Handy–Bessis bounds for the asymmetric double well 2x⁶ + 4x⁵ + x²

A particle on the whole line has H = p² + V, with V = 2x⁶ + 4x⁵ + x² and ħ = 2m = 1. V has a local minimum of −5.86 at x ≈ −1.63; a local minimum of 0 at x = 0; a local maximum of 0.158 at x ≈ −0.527. Bound the lowest level, E₀.

Bounds, including derived ones, are rounded outwards (lower ones down, upper ones up). Widths come from the printed numbers.

The lowest state has no node, so μₜ = ∫xᵗψ dx are the moments of a positive measure. For a test function h, (H − E)h = R with
  R = −h″ + (2x⁶ + 4x⁵ + x² − E)h.
At E = E₀, ∫Rψ dx = 0. Taking h = xᵗ gives
  2μₜ₊₆ + 4μₜ₊₅ + μₜ₊₂ − Eμₜ − t(t − 1)μₜ₋₂ = 0
With μ₀ = 1, in terms of E, μ₁, μ₂, μ₃, μ₄ and μ₅,
  μ₆ = 0.5E − 0.5μ₂ − 2μ₅
  μ₇ = −E + 0.5Eμ₁ + μ₂ − 0.5μ₃ + 4μ₅
  μ₈ = 1 + 2E − Eμ₁ − 2μ₂ + 0.5Eμ₂ + μ₃ − 0.5μ₄ − 8μ₅
  μ₉ = −2 − 4E + 3μ₁ + 2Eμ₁ + 4μ₂ − Eμ₂ − 2μ₃ + 0.5Eμ₃ + μ₄ + 15.5μ₅

Their Hankel matrix must be positive. For instance,
  μ₄μ₆ − μ₅² = 0.5Eμ₄ − 0.5μ₂μ₄ − 2μ₄μ₅ − μ₅² ≥ 0
Where that fails, some h has R > 0, which the integral above forbids at E₀. At E = −3,
  h = x⁶ + 3x⁵ − 2x⁴ − 7x³ + 10x² + 23x + 18.3
  h″ = 30x⁴ + 60x³ − 24x² − 42x + 20
  R = 2x¹² + 10x¹¹ + 8x¹⁰ − 22x⁹ − 7x⁸ + 89x⁷ + 129.6x⁶ + 75.2x⁵ − 26x⁴ − 58x³ + 72.3x² + 111x + 34.9
R is positive, with minimum 0.79 at x ≈ −1.59. As h > 0 too, the local energy E + R/h exceeds E, and E₀ > −3 (Barta).
At E = 2,
  h = x⁶ + 4x⁵ − 10x⁴ − 40x³ + 60x² + 100x − 130
  h″ = 30x⁴ + 80x³ − 120x² − 240x + 120
  R = 2x¹² + 12x¹¹ − 4x¹⁰ − 120x⁹ − 39x⁸ + 444x⁷ + 128x⁶ − 568x⁵ + 50x⁴ + 100x³ − 130x² + 40x + 140
R is positive, with minimum 30 at x ≈ −1.95. Here h changes sign at x ≈ −1.97 and 1.21. Kept only where h < 0, so that hR < 0, the test function is a trial state of energy below E, so E₀ < 2.
The table has the best bounds found as more moments are used, each with an exactly checked h. Diagonalization guides the search for E. The interval's width is relative to the first excitation energy, E₁ − E₀ ≈ 3.18.

moments up to | matrix size | E₀ | width | seconds
x⁶ | 4 | ≥ −5.9 | — | 0.02
x⁸ | 5 | ≥ −5.9 | — | 0.03
x¹⁰ | 6 | ≥ −4.3 | — | 0.03
x¹² | 7 | [−2.5, 1.3] | 1.2 | 0.04
x¹⁴ | 8 | [−2.2, 0.7] | 0.91 | 0.05
x¹⁶ | 9 | [−1.9, −0.4] | 0.47 | 0.06
x²⁰ | 11 | [−1.11, −0.73] | 0.12 | 0.08
x²⁴ | 13 | [−1.000, −0.918] | 0.026 | 0.1
x²⁸ | 15 | [−0.976, −0.9596] | 0.0052 | 0.2
x³² | 17 | [−0.9653, −0.9622] | 9.7×10⁻⁴ | 0.2
x⁴⁰ | 21 | [−0.96442, −0.964323] | 3.1×10⁻⁵ | 0.4

Any positive factor may multiply both the measure and the test function, which changes the recursion. With moments up to x²⁰, and factors scaled to the diagonalized state's size:

factor | E₀ | width
exp(−0.06x²) | [−1.09, −0.71] | 0.12
exp(−0.15x²) | [−1.07, −0.71] | 0.11
exp(−0.4x²) | [−1.11, −0.79] | 0.10
exp(−0.013x⁴) | [−1.05, −0.76] | 0.091
exp(−0.03x⁴) | [−1.02, −0.82] | 0.063
exp(−0.08x⁴) | [−1.005, −0.943] | 0.019

With the factor exp(−0.08x⁴),
  R = −h″ + 0.64x³h′ + (1.8976x⁶ + 4x⁵ + 1.96x² − E)h
  1.8976μₜ₊₆ + 4μₜ₊₅ + 0.04(16t + 49)μₜ₊₂ − Eμₜ − t(t − 1)μₜ₋₂ = 0
At E = −1.4,
  h = x⁸ + 3x⁷ − 3x⁶ − 10x⁵ + 3x⁴ + 6x³ + 5x² − 5.5x + 13.5
  h′ = 8x⁷ + 21x⁶ − 18x⁵ − 50x⁴ + 12x³ + 18x² + 10x − 5.5
  h″ = 56x⁶ + 126x⁵ − 90x⁴ − 200x³ + 36x² + 36x + 10
  R = 1.8976x¹⁴ + 9.6928x¹³ + 6.3072x¹² − 30.976x¹¹ − 27.2272x¹⁰ + 42.7056x⁹ + 17.488x⁸ − 37.8368x⁷ − 43.0224x⁶ − 62.72x⁵ + 110.4x⁴ + 194.1x³ − 2.54x² − 43.7x + 8.9
R is positive, with minimum 0.25 at x ≈ −0.927. Also h > 0, so E₀ > −1.4.
At E = 0,
  h = x⁶ − 3x⁴ + x³ − x² + 8x − 5
  h′ = 6x⁵ − 12x³ + 3x² − 2x + 8
  h″ = 30x⁴ − 36x² + 6x − 2
  R = 1.8976x¹² + 4x¹¹ − 5.6928x¹⁰ − 10.1024x⁹ + 7.9024x⁸ + 11.1808x⁷ + 8.952x⁶ − 16.12x⁵ − 33.24x⁴ + 20.8x³ + 26.2x² − 6x + 2
R is positive, with minimum 1.7 at x ≈ 0.105. Here h changes sign at x ≈ −2.17 and 0.731, so E₀ < 0.

moments up to | E₀ with this factor | width | seconds
x⁶ | ≥ −5.4 | — | 0.02
x⁸ | [−3.1, 6.9] | 3.1 | 0.04
x¹⁰ | [−3.0, 1.1] | 1.3 | 0.04
x¹² | [−2.3, −0.2] | 0.66 | 0.05
x¹⁴ | [−1.30, −0.2] | 0.35 | 0.05
x¹⁶ | [−1.08, −0.66] | 0.13 | 0.07
x²⁰ | [−1.005, −0.943] | 0.019 | 0.1
x²⁴ | [−0.9679, −0.9597] | 0.0026 | 0.2
x²⁸ | [−0.96484, −0.9638] | 3.3×10⁻⁴ | 0.2
x³² | [−0.96444, −0.964319] | 3.8×10⁻⁵ | 0.3
x⁴⁰ | [−0.9643609, −0.96435935] | 4.9×10⁻⁷ | 0.5

E₀ is concave in the coefficient of x⁶ in V, with slope ⟨x⁶⟩. The same method gives E₀ ≥ −1.0410396 at 1.993 and E₀ ≥ −0.8904198 at 2.007. The chords to E₀ ≤ −0.96435935 at 2 put ⟨x⁶⟩ in [10.56, 10.96], and diagonalization gives 10.76.

Let E* be the lowest level for V = 2x⁶ + 4x⁵ + 0.5x². With test functions exp(−0.08x⁴) h,
  R = −h″ + 0.64x³h′ + (1.8976x⁶ + 4x⁵ + 1.46x² − E)h
  1.8976μₜ₊₆ + 4μₜ₊₅ + 0.02(32t + 73)μₜ₊₂ − Eμₜ − t(t − 1)μₜ₋₂ = 0
  μ₆ = (1250E − 1825μ₂ − 5000μ₅)/2372
  μ₇ = (−1562500E + 741250Eμ₁ + 2281250μ₂ − 1556625μ₃ + 6250000μ₅)/1406596
At E = −5,
  h = x² + 1
  h′ = 2x
  h″ = 2
  R = 1.8976x⁸ + 4x⁷ + 1.8976x⁶ + 4x⁵ + 2.74x⁴ + 6.46x² + 3
R is positive, with minimum 1.3 at x ≈ −1.64. Also h > 0, so E* > −5.
At E = −0.7,
  h = x⁶ − 3x⁴ + x³ − 2x² + 8x − 2
  h′ = 6x⁵ − 12x³ + 3x² − 4x + 8
  h″ = 30x⁴ − 36x² + 6x − 4
  R = 1.8976x¹² + 4x¹¹ − 5.6928x¹⁰ − 10.1024x⁹ + 5.5048x⁸ + 7.1808x⁷ + 16.8448x⁶ − 4.62x⁵ − 37.58x⁴ + 17.5x³ + 31.68x² − 0.4x + 2.6
R is positive, with minimum 1.5 at x ≈ −1.05. Here h changes sign at x ≈ −2.18 and 0.267, so E* < −0.7.
Moments up to x⁴⁰ put E* in [−1.8760253, −1.87602347], and E* − E₀ in [−0.91166595, −0.91166257].